Quantum Max Cut on a graph with 7 vertices and 10 edges

On 7 qubits, hᵢⱼ = (1 − SWAPᵢⱼ)/2 projects on a singlet. Bound the top eigenvalue λ of Σ hᵢⱼ over the 10 edges 1–2, 2–3, 2–7, 3–4, 3–6, 4–5, 4–6, 5–6, 5–7, 6–7.

Bounds are rounded outwards (lower ones down, upper ones up). Percentages come from the printed bounds, and the share of λ that the matching achieves is rounded down.

Any state's score bounds λ from below. A maximum cut, {1,3,5,7} | {2,4,6}, misses 4–6, 5–7, and scores 8/2 as a product state. Singlets on the matching 2–7, 3–6, 4–5 leave 1/4 on the other edges, and score 3 + 7/4 = 4.75.

From above, a star of d edges has Σh ≤ (d+1)/2, so the positive parts of 2⟨h⟩ − 1 form a fractional matching. Its dual, yᵢ + yⱼ ≥ 1 with y = 1 on {2} and 1/2 on {3…7} (0 elsewhere), gives λ ≤ (10 + 3.5)/2 = 6.75.

Squares of Hermitian operators are nonnegative, and expand by h² = h and {hᵢⱼ, hᵢₖ} = (hᵢⱼ + hᵢₖ − hⱼₖ)/2. Images are under (3 7)(4 5).
  (2 − (h₁₂ + h₂₃ + h₂₇))² = 4 − 2(h₁₂ + h₂₃ + h₂₇) − 0.5(h₁₃ + h₁₇ + h₃₇), weight 52
  (4 − 2h₃₄ − 3h₄₅ − h₄₆)² = 16 − 8h₃₄ − 10.5h₄₅ − 4.5h₄₆ − 3h₃₅ − h₃₆ − 1.5h₅₆, weight 1, 2 images
  (8 − 4h₃₄ − 6h₄₅ − 3h₄₆)² = 64 − 30h₃₄ − 39h₄₅ − 24h₄₆ − 12h₃₅ − 6h₃₆ − 9h₅₆, weight 1, 2 images
  (3 − 2(h₃₆ + h₆₇))² = 9 − 6(h₃₆ + h₆₇) − 2h₃₇, weight 5
  (3 − 2(h₃₄ + h₃₆ + h₄₆))² = 9 − 6(h₃₄ + h₃₆ + h₄₆), weight 11, 2 images
The weighted sum is ≥ 0, with constant 52×4 + 2×16 + 2×64 + 5×9 + 2×11×9 = 611. Dropping non-edges, each coefficient of −h should reach 104:
  1–2: 52×2 = 104
  2–3, 2–7: 52×2 = 104
  3–4, 5–7: 8 + 30 + 11×6 = 104
  3–6, 6–7: 1 + 6 + 5×6 + 11×6 = 103, short by 1 each
  4–5: 2×10.5 + 2×39 = 99, short by 5
  4–6, 5–6: 4.5 + 1.5 + 24 + 9 + 11×6 = 105
Since h ≤ 1, λ ≤ (611 + 7)/104 < 5.9424.

Diagonalization certifies 5.58890 ≤ λ ≤ 5.58891. Measured from the lower end, the stars are 21% off and these squares 6.3%. At level k of a hierarchy, a semidefinite program finds the best sum of squares of degree-k polynomials in Paulis or swaps:
  Pauli level 1 (13 moments): λ ≤ 7.3577, 32% off
  swap level 1 (70 moments): λ ≤ 5.6342, 0.81% off
  Pauli level 2 (70 moments, 0.1 s): λ ≤ 5.5991, 0.18% off
  swap level 2 (127 moments, 2 s): λ ≤ 5.58891, <0.001% off

Uncertified ⟨h⟩ at swap level 1 (in brackets, the top eigenstate), for one edge of each symmetry class: 0.71 (0.70) on 1–2, 0.61 (0.61) on 2–3, 0.45 (0.38) on 3–4, 0.67 (0.71) on 3–6, 0.86 (0.93) on 4–5, 0.31 (0.29) on 4–6. The relaxation puts 7.575 on the 21 pairs within {1…7}, where a total spin ≥ 1/2 allows (7 − 1)(7 + 3)/8 = 7.5. That constraint alone gives 5.6182, closing 35% of the gap.

Total spin 7/2 scores 0. For each lower total spin S, the top eigenvalue, and its bound from swap level 1 with ⟨hS²⟩ = S(S+1)⟨h⟩ imposed:
  S = 5/2, irrep [6,1], dimension 7 − 1 = 6: x/2 ≈ 2.707, where x² − 8x + 14 = 0; bound 2.708
  S = 3/2, irrep [5,2], dimension 21 − 7 = 14: x/2 ≈ 4.541, where x⁴ − 23x³ + 185x² − 600x + 616 = 0; bound 4.605
  S = 1/2, irrep [4,3], dimension 35 − 21 = 14: 5.589; bound 5.615
Only S = 1/2 has a bound reaching λ.

By the printed squares alone, the matching achieves 4.75/5.9424 ≥ 79.9% of λ.